# A lower bound on the energy of every unrestricted Hartree–Fock determinant with a given spin projection: 4 electrons in 4 orbitals of the molecule O=[AsH] with its O–As bond stretched to 2.45 Å

The molecule AsHO (SMILES O=[AsH]), with its O–As bond stretched from 1.58 to 2.45 Å. Bond lengths in Å: As–H 1.57. We keep 4 electrons in 4 delocalized RHF/def2-SVP orbitals, named by their main parts, and freeze the other 38. Filled in the mean field: 1 = s(As) + σ(As–H), 2 = s(As) − σ(As–H). Empty: 3 = p(As), 4 = σ*(As–H).

H = Σ h_pq E_pq + ½ Σ (pq|rs) (E_pq E_rs − δ_qr E_ps), where E_pq = a†_p↑ a_q↑ + a†_p↓ a_q↓. It is defined by these rounded integrals, in units of 5 millihartree, with h_pq = h_qp and (pq|rs) = (qp|rs) = (rs|pq). Any others are zero.
h11 = −384, h22 = −318, h33 = −274, h44 = −239, h12 = 8, h14 = −18, h24 = −9
(11|11) = 93, (11|22) = 81, (11|33) = 74, (11|44) = 83, (22|22) = 81, (22|33) = 67, (22|44) = 81, (33|33) = 77, (33|44) = 64, (44|44) = 92
(12|12) = 22, (13|13) = 12, (14|14) = 13, (23|23) = 5, (24|24) = 20, (34|34) = 3
(11|12) = −4, (11|14) = 8, (11|24) = 4, (22|12) = −3, (22|14) = −3, (22|24) = 5, (33|12) = 6, (33|14) = 8, (33|24) = −6, (44|12) = −15, (44|14) = −4, (44|24) = 15
(12|14) = 3, (12|24) = −16, (13|23) = 5, (13|34) = 4, (14|24) = −7, (23|34) = −1

Proved bounds are rounded outwards, and the gaps between them come from the printed numbers. Means, estimates and other approximate numbers below are rounded one at a time, so a list of them can miss its exact total in the last digit, and one that shows as zero may just be small.

Let E be the lowest energy of any single determinant with two up and two down electrons, whose orbitals are real combinations of these and may differ between the spins. A self-consistent field calculation finds only a stationary point. The aim is to prove how far below it the global minimum can be.

## The energy as a quadratic polynomial

A determinant is described by a density matrix γ for each spin, which is symmetric, has γ² = γ, and has the number of electrons as its trace. The mean-field determinant |2200⟩ has the energy −950. If δ↑ and δ↓ are the changes in γ from it, and δ is their sum, the energy changes by exactly
Σ_σ tr F_σ δ_σ + ½ Σ (pq|rs) δ_pq δ_rs − ½ Σ_σ Σ (pr|qs) δ_σpq δ_σrs.
Its Fock matrix F_σpq = h_pq + Σ (pq|rs)(γ↑ + γ↓)_rs − Σ (pr|qs) γ_σrs is
for both spins: F11 = −151, F22 = −97, F33 = −9, F44 = 56, F12 = 1, F24 = 1
The exchange term makes this polynomial non-convex. But we may add Σ_σ tr Λ_σ (γ_σ² − γ_σ) for any symmetric matrices Λ, as that is zero for every determinant. It adds tr Λ δ² to the quadratic part. If that makes it positive definite, completing the square gives a lower bound. We settle for the first such bound that comes within 2 millihartree of our upper bound, if one does.

## The natural multipliers

To cancel the linear terms among the filled orbitals and among the empty ones, take Λ = γ (μ − F) γ + (1 − γ)(F − μ)(1 − γ), where μ is free because the trace of δ_σ is zero. That leaves only the elements of F between filled and empty orbitals, which vanish at a stationary point. Choose μ to make the quadratic part as positive as possible:
for both spins, μ = −53: Λ11 = 98, Λ22 = 44, Λ33 = 44, Λ44 = 109, Λ12 = −1

Two kinds of change are most likely to make the quadratic part negative, because they move the two spins oppositely and so cost no Coulomb energy. Let Δ = F_aa − F_ii, averaged over the spins that move. Rotating a filled orbital i towards an empty one a, with δ↑_ia = −δ↓_ia = x, gives 2x² (Δ − (ii|aa) − (ia|ia)). Moving occupation, with δ↑_aa = −δ↑_ii = −δ↓_aa = δ↓_ii = x, gives 2x² (Δ − ½ (ii|ii) − ½ (aa|aa) + (ia|ia)).

| i → a | Δ | bracket for rotating | bracket for moving occupation |
| --- | --- | --- | --- |
| 1 → 3 | 142 | 56 | 69 |
| 1 → 4 | 207 | 111 | 127.5 |
| 2 → 3 | 88 | 16 | 14 |
| 2 → 4 | 153 | 52 | 86.5 |

Here the quadratic part isn't positive. Its lowest eigenvalue, for tr δ↑² + tr δ↓² = 1, is about −0.10. For example, with the nonzero elements
δ↑22 = −16, δ↑33 = 20, δ↑44 = −4, δ↑12 = 9, δ↑14 = 5, δ↑24 = −9, δ↓22 = 16, δ↓33 = −20, δ↓44 = 4, δ↓12 = −9, δ↓14 = −5, δ↓24 = 9
it is −136. Either there is a lower determinant, or these multipliers are too weak to show that there isn't.

Going downhill numerically from 40 random starts finds nothing that is even a millihartree lower.

## Using the limits on the occupations

So far nothing says directly that each occupation lies between 0 and 1. The term (pp|pp) δ↑_pp δ↓_pp can then be negative even for a filled or an empty orbital, by taking one spin's occupation outside that range. But γ↑_pp γ↓_pp and (1 − γ↑_pp)(1 − γ↓_pp) are nonnegative, so we may subtract multiples of them, which cancels part of that term. Tuning for the most positive quadratic part, with a penalty on large multiples, and then rounding, subtract
2(1 − γ↑22)(1 − γ↓22) + 36 γ↑33 γ↓33

Use the same rule for Λ. Choose μ to make the quadratic part as positive as possible, and round:
for both spins, μ = −47: Λ11 = 104, Λ22 = 50, Λ33 = 38, Λ44 = 103, Λ12 = −1

An exact Cholesky factorization shows that the quadratic part is positive definite on traceless δ↑ and δ↓. Its lowest eigenvalue, for tr δ↑² + tr δ↓² = 1, is about 6.2. Completing the square on the linear terms that remain puts the polynomial's minimum at most 0.02 below −950, so E ≥ −950.02.

## What correlation adds

Let E′ be the lowest energy of any state of 4 electrons.

H is small enough to diagonalize numerically, so we use the ground state and its energy to choose a short trial state, allowing up to six configurations and 20 determinants in all. For an upper bound, mix these configurations, where |↑↓02⟩ means a†_1↑ a†_2↓ a†_4↑ a†_4↓ acting on the vacuum, and so on:
φ1 = |2200⟩
φ2 = |2002⟩
φ3 = |0220⟩
φ4 = |↑↓02⟩ − |↓↑02⟩
φ5 = |↑↓20⟩ − |↓↑20⟩
φ6 = |0202⟩
The determinant |2200⟩ has the energy −2·384 − 2·318 + 93 + 81 + 4·81 − 2·22 = −950. By the Slater–Condon rules, the lower triangle of ⟨φi|H + 950|φj⟩ is
φ1: 0
φ2: 20, 195
φ3: 12, 0, 182
φ4: 14, −38, 0, 520
φ5: −10, 0, 24, 6, 290
φ6: 13, 22, 3, −36, 0, 293
Take ψ′ = 50 φ1 − 5 φ2 − 3 φ3 − 2 φ4 + 2 φ5 − 2 φ6. Then ⟨ψ′|H + 950|ψ′⟩ = −10983 and ⟨ψ′|ψ′⟩ = 2554, so E′ ≤ −950 − 10983/2554 ≤ −954.30.

So no such determinant comes within 4.28 of the true energy.

## Result

So −950.02 ≤ E ≤ −950.00 is proved for this Hamiltonian. No such determinant is more than 0.02 below the mean-field one.